Bose–Hubbard model on the chain at fixed chemical potential: moment bootstrap

Each site of the infinite chain holds any number of bosons, n = b†b. A site has 2 neighbours.
H = −Σ_⟨ij⟩ (b_i†b_j + h.c.) + Σ n_i(n_i − 1).
Bound e, the lowest energy per site over all particle numbers.

Bounds and proved ranges are rounded outwards (lower ends down, upper ends up). Gaps come from the rounded bounds.

For a first lower bound, dropping (b_i − b_j)†(b_i − b_j) ≥ 0 from every bond leaves n(n − 1) − 2n on each site. For n = 0, 1, 2, … this convex function starts 0, −2, −2, 0, so e ≥ −2.

Trial states give the upper bounds −1.3046 from a mean-field product with ⟨n⟩ = 1.24 and |⟨b⟩| = 1.06; −1.3677 from a product of clusters of 4 sites; −1.3964, −1.4117, −1.4135 and −1.4135 from matrix-product states of bond dimension 2, 4, 8 and 12.

The bootstrap works with the moments of a large periodic lattice's ground state, which stays a ground state when averaged over the space group, complex conjugation and the global phase. Let 1 be a neighbour of site 0, and average over the choices. Then
e = ⟨b†²b²⟩ − 2⟨b₀†b₁⟩.
Minimizing this under constraints that the ground state obeys gives a lower bound. For any operators O, the matrix ⟨O†O′⟩ is positive (positivity), and ⟨[H, O]⟩ = 0 (stationarity). As no O can lower the energy, the matrix G(O, O′) = ½⟨O†[H, O′] + O′†[H, O]⟩ is positive too (stability). For example,
G(b, b) = −2⟨b†²b²⟩ + 2⟨b₀†b₁⟩
G(b†, b†) = 4⟨n⟩ + 2⟨b†²b²⟩ − 2⟨b₀†b₁⟩
G(n, n) = 2⟨b₀†b₁⟩
G(b², b²) = −2⟨b†²b²⟩ − 4⟨b†³b³⟩ + 4⟨b₀†²b₀b₁⟩
G(b†b², b†b²) = −2⟨b†²b²⟩ − 6⟨b†³b³⟩ − 2⟨b†⁴b⁴⟩ + 4⟨b₀†²b₀b₁⟩ + 2⟨b₀†³b₀²b₁⟩
G(b†², b†²) = 4 + 32⟨n⟩ + 26⟨b†²b²⟩ + 4⟨b†³b³⟩ − 8⟨b₀†b₁⟩ − 4⟨b₀†²b₀b₁⟩
G(b, b†b²) = −2⟨b†²b²⟩ − 2⟨b†³b³⟩ + 2⟨b₀†²b₀b₁⟩

The first rung is positivity for the operators 1, b₀², b₀³, and b, b† and n on site 0 and its 2 neighbours. Later rungs add stationarity and stability, which grow with the moments in use, and these groups of operators with their adjoints (not counting any that the first rung has):
hops (16 operators): b_i†b_j, n_j on bonds with an end within two steps
far (24 operators): b within seven steps
two-step (6 operators): b_i†b_k for two-step paths that contain site 0
cubics (70 operators): b_i, n_i b_i, n_i b_j, b_i†b_j² on the hops' bonds
pairs (25 operators): b_i², b_i b_j there
quartics (37 operators): b_i†²b_i², b_i†²b_i b_j, n_i n_j there
integers: ⟨O†(n₀ − m)(n₀ − m − 1)O′⟩ is positive, for m = 0…3 and O of degree 2 or less
Each dual certificate is checked in interval arithmetic. Its residual is controlled by a priori bounds ⟨b†ᵏbᵏ⟩ ≤ 2.0, 2.0, 2.9, 4.4, … for k = 1, 2, …, which follow from G(bᵏ, bᵏ) ≥ 0.

Each row keeps the earlier constraints. Where there was a choice, the first column shows the gap that each candidate would leave, and the best was taken. Gaps to −1.4135 are relative to the size of the best trial state's hopping energy, which is 2.36.
gap if added | added | moments | largest matrix | e ≥ | gap | seconds (other candidates excluded)
– | first rung | 7 | 4 | −2.2501 | 35% | 0.02
– | stationarity and stability | 10 | 4 | −2.2501 | 35% | 0.03
hops 5.0%, far 35%, two-step 22%, cubics 8.7%, pairs 35%, quartics 28%, integers 25% | hops | 65 | 20 | −1.5314 | 5.0% | 0.07
far 5.0%, two-step 4.2%, cubics 2.3%, pairs 3.8%, quartics 2.0%, integers 5.0% | quartics | 200 | 57 | −1.4600 | 2.0% | 0.2
far 2.0%, two-step 1.6%, cubics 1.4%, pairs 2.0%, integers 1.8% | cubics | 656 | 57 | −1.4466 | 1.4% | 1
far 1.3%, two-step 1.3%, pairs 1.4%, integers 1.4% | two-step | 708 | 63 | −1.4439 | 1.3% | 1
far 1.2%, pairs 1.3%, integers 1.3% | far | 813 | 63 | −1.4410 | 1.2% | 2
pairs 1.2%, integers 1.2% | integers | 883 | 63 | −1.4408 | 1.2% | 3
– | pairs | 956 | 63 | −1.4406 | 1.1% | 3
The last rung has 93 stationarity equations. Its gap is 3.2% without stability, 1.7% without hops, 1.6% without quartics, 1.5% without cubics, 1.3% without two-step, 1.3% without far, 1.2% without stationarity, 1.2% without integers and 1.2% without pairs.

Some optimal moments of the first and last rungs follow. They are uncertified, and quantities at an optimum use their unrounded values. Extremizing a moment on the last rung, with the energy held below the best trial state's, proves a range for it. A dash marks a first-rung moment that isn't in e.
moment | first rung | last rung | proved range
⟨n⟩ | 1.50 | 1.28 | 1.18 to 1.38
⟨b†²b²⟩ | 0.75 | 0.94 | 0.76 to 1.13
⟨b₀†b₁⟩ | 1.50 | 1.19 | 1.09 to 1.27
⟨n₀n₁⟩ | – | 1.45 | 1.22 to 1.69
⟨b†³b³⟩ | – | 0.35 | 0.23 to 0.47
At the last optimum, G(b, b†b²)² ≤ G(b, b) G(b†b², b†b²) reads 0.360² ≤ 0.504 × 1.39. The density is strictly between 1 and 2, which excludes a Mott insulator of integer filling. Maximizing e under the same constraints, with no trial state, gives e ≤ −0.5106. In all, −1.4406 ≤ e ≤ −1.4135. Fitted to the last rung's moments, the operator A ≈ b₀ + 0.39n₀b₀ − 0.65 Σ_j b_j + 0.046n₀ Σ_j b_j − 0.092 Σ_j n_j b_j has ⟨A†A⟩ = 0.0024 before rounding, against 1.3 for its first term alone, so its square is a nearly tight constraint.

With stationarity, stability, hops, quartics and cubics added, at other chemical potentials:
coefficient of Σ n | e ≥ | trial state's e | ⟨n⟩
1 | −0.434 | −0.410 | 0.61 to 0.85
1/2 | −0.873 | −0.843 | 0.89 to 1.13
−1/2 | −2.154 | −2.116 | 1.42 to 1.66
−1 | −2.991 | −2.950 | 1.68 to 1.92